Finite-size gap criteria for a 4-state chain with a matrix-product ground state

On an infinite chain with the states |0⟩, |1⟩, |2⟩, |3⟩, Ω has amplitudes ⋯A(s₁)A(s₂)⋯, where
A(0) = [[1,−1], [0,−2]]
A(1) = [[0,0], [1,0]]
A(2) = [[1,2], [1,0]]
A(3) = [[1,0], [0,0]]
In H = Σhᵢ, each h projects 2 adjacent sites on the kernel of their density matrix in Ω. Bound the bulk gap Δ.

All bounds are rounded outwards (lower ones down, upper ones up). The percentage width comes from the printed bounds, as does the factor after “at least”, which is rounded down.

The entries of A(s₁)A(s₂) give the 2-site states that occur in Ω:
(1,1): |00⟩ − |01⟩ + |03⟩ + |20⟩ + 2|21⟩ + 3|22⟩ + |23⟩ + |30⟩ + |32⟩ + |33⟩
(1,2): |00⟩ + 2|02⟩ − 5|20⟩ + 2|22⟩ − |30⟩ + 2|32⟩
(2,1): −2|01⟩ − 2|02⟩ + |10⟩ + |12⟩ + |13⟩ + |20⟩ + |22⟩ + |23⟩
(2,2): 4|00⟩ − |10⟩ + 2|12⟩ − |20⟩ + 2|22⟩
They span 4 of 16 dimensions. Products of length 1 span all 2×2 matrices and 2 sites have exactly 4 zero-energy states. So on any longer stretch those differ only by their end indices, and Ω is the infinite chain's only one. The range of h is the orthogonal complement, spanned by these vectors:
|11⟩
|31⟩
|03⟩ − |33⟩; |01⟩ − |02⟩ + |32⟩; |01⟩ + |13⟩ + |23⟩; |03⟩ + |13⟩ − |23⟩; |03⟩ − |21⟩ + |33⟩; |12⟩ + |21⟩ − |22⟩ + |32⟩; |00⟩ − |01⟩ − |12⟩ + |21⟩ − |22⟩ − |30⟩; |00⟩ − |01⟩ − |03⟩ − |12⟩ − |22⟩ + |30⟩ + |32⟩; |02⟩ + |10⟩ + |20⟩ − |21⟩ + |22⟩ − |23⟩ − |30⟩; |01⟩ + 2|10⟩ + |12⟩ − |13⟩ + |33⟩

H² is H plus anticommutators, and only those of overlapping terms can be negative. Projectors obey {h₁,h₂} ≥ −c(h₁ + h₂), where c² is the largest eigenvalue x < 1 of h₁h₂. Its distinct blocks with such an x above 0:
On the 62 states connected to |000⟩ h₁ and h₂ have ranks 46 and 46; x = 0.365
So c ≤ 0.605: H² ≥ (1 − 2c)H has coefficient −0.21 and fails.

Finite-size criteria. Let εₘ be the least nonzero level of m consecutive terms. Here ε₄ ≥ 0.2222, so for weights wⱼ the translates of (Σwⱼhⱼ)² sum to at least ε₄(Σwⱼ)²H/4, by Cauchy–Schwarz. That sum counts the products of terms n apart with weight qₙ = Σwⱼwⱼ₊ₙ. Compared with q₁H², it lacks only products of commuting terms, which are ≥ 0, and h² = h bounds its excess.
Knabe's flat weights: w = (1, 1, 1, 1), q = (4, 3, 2, 1), so 3H² + H ≥ (4²/4)·0.2222H, which is empty unless ε₄ > 1/4.
Gosset and Mozgunov's j(m + 1 − j): w = (2, 3, 3, 2), q = (26, 21, 12, 4), so 21H² + 5H ≥ (10²/4)·0.2222H, and Δ ≥ 0.0264.

The transfer map E(X) = ΣA(s)XA(s)ᵀ is [[3,1,1,5], [1,−2,2,2], [1,2,−2,2], [2,0,0,4]] on X₁₁,X₁₂,X₂₁,X₂₂. From (x + 4)x²(x − 7) = 0 its top eigenvalue is λ = 7, with left eigenvector L = [[7,1], [1,13]] and right R = [[3,1], [1,2]]. The next in modulus is −4, so the correlation length is 1.79.

One site has density matrix [[129,−24,−34,12], [−24,39,44,3], [−34,44,154,38], [12,3,38,21]]/343. A single mode Σₓe^(ikx)(Oₓ − ⟨O⟩)Ω is orthogonal to Ω, so Δ is at most its energy f/S, where f and S are the Fourier sums over all x of ⟨O₀†HOₓ⟩ and of the connected Cₓ = ⟨O₀†Oₓ⟩. Cₓ and S come from unrounded values. The 9 best distinct bounds from the |s⟩⟨t|, with k the best multiple of π/2 or π/3 for each O:
O | ⟨O⟩ | C₀, C₁, C₂ | f | k | S | Δ ≤
|0⟩⟨0| | 129/343 | 0.235, 0.0622, 0.00272 | 0.2654 + 0.08701 cos k | 0 | 0.3645 | 0.967
|0⟩⟨1| | −24/343 | 0.109, −0.0274, 0.00748 | 0.1026 − (132/9457) cos k | π | 0.1957 | 0.596
|0⟩⟨2| | −34/343 | 0.439, −0.0831, 0.0668 | 0.3525 + 0.05194 cos k | π | 0.9294 | 0.324
|0⟩⟨3| | 12/343 | 0.0600, 0.00461, 0.00151 | 0.0663 + 0.00812 cos k | π | 0.0595 | 0.978
|1⟩⟨0| | −24/343 | 0.371, −0.0274, 0.00748 | 0.5796 + (16/1351) cos k | π | 0.4581 | 1.24
|2⟩⟨0| | −34/343 | 0.366, −0.0831, 0.0668 | 0.349 + 0.0273 cos k | π | 0.857 | 0.376
|2⟩⟨1| | 44/343 | 0.0972, −0.0123, −0.000272 | 0.1184 − 0.009435 cos k | π | 0.1181 | 1.09
|2⟩⟨2| | 22/49 | 594/2401, 90/2401, 0 | 0.340 + 0.0582 cos k | 0 | 774/2401 | 1.24
|2⟩⟨3| | 38/343 | 0.0490, 0.00439, 0.00546 | 0.05692 + 0.01277 cos k | π | 0.06442 | 0.686
Optimizing a plane wave of one tensor B that replaces the A's on 1, 2, 3, 4 sites (12, 48, 192, 768 parameters, 5 s) gives Δ ≤ 0.10023, 0.10012, 0.10011, 0.10010 at k = π.

The lower bounds from each length follow, except Knabe's, which is never positive. A semidefinite program also finds a γ for which H² − γH splits into positive m-term pieces and positive distant products, so Δ ≥ γ.
m | largest matrix | εₘ ≥ | Gosset–Mozgunov | unknowns in the program | γ | seconds
2 | 62 | 0.3954 | none | 57 | 0.0913 | 0.08
3 | 254 | 0.2851 | none | 1713 | 0.09964 | 5
4 | 1022 | 0.2222 | 0.0264 | – | not run | 1

So 0.09964 ≤ Δ ≤ 0.10010, a width of 0.46% of the upper bound. The level ε₄ exceeds Δ by a factor of at least 2.2.

Multiplying A(3) by t and rebuilding h gives these brackets, from γ on 3 terms and B on 3 sites:
t | correlation length | Δ
1/3 | 1.97 | 0.0736 to 0.0748
1/2 | 1.94 | 0.0778 to 0.0788
1 | 1.79 | 0.0996 to 0.101
2 | 1.31 | 0.177 to 0.180
3 | 0.882 | 0.260 to 0.263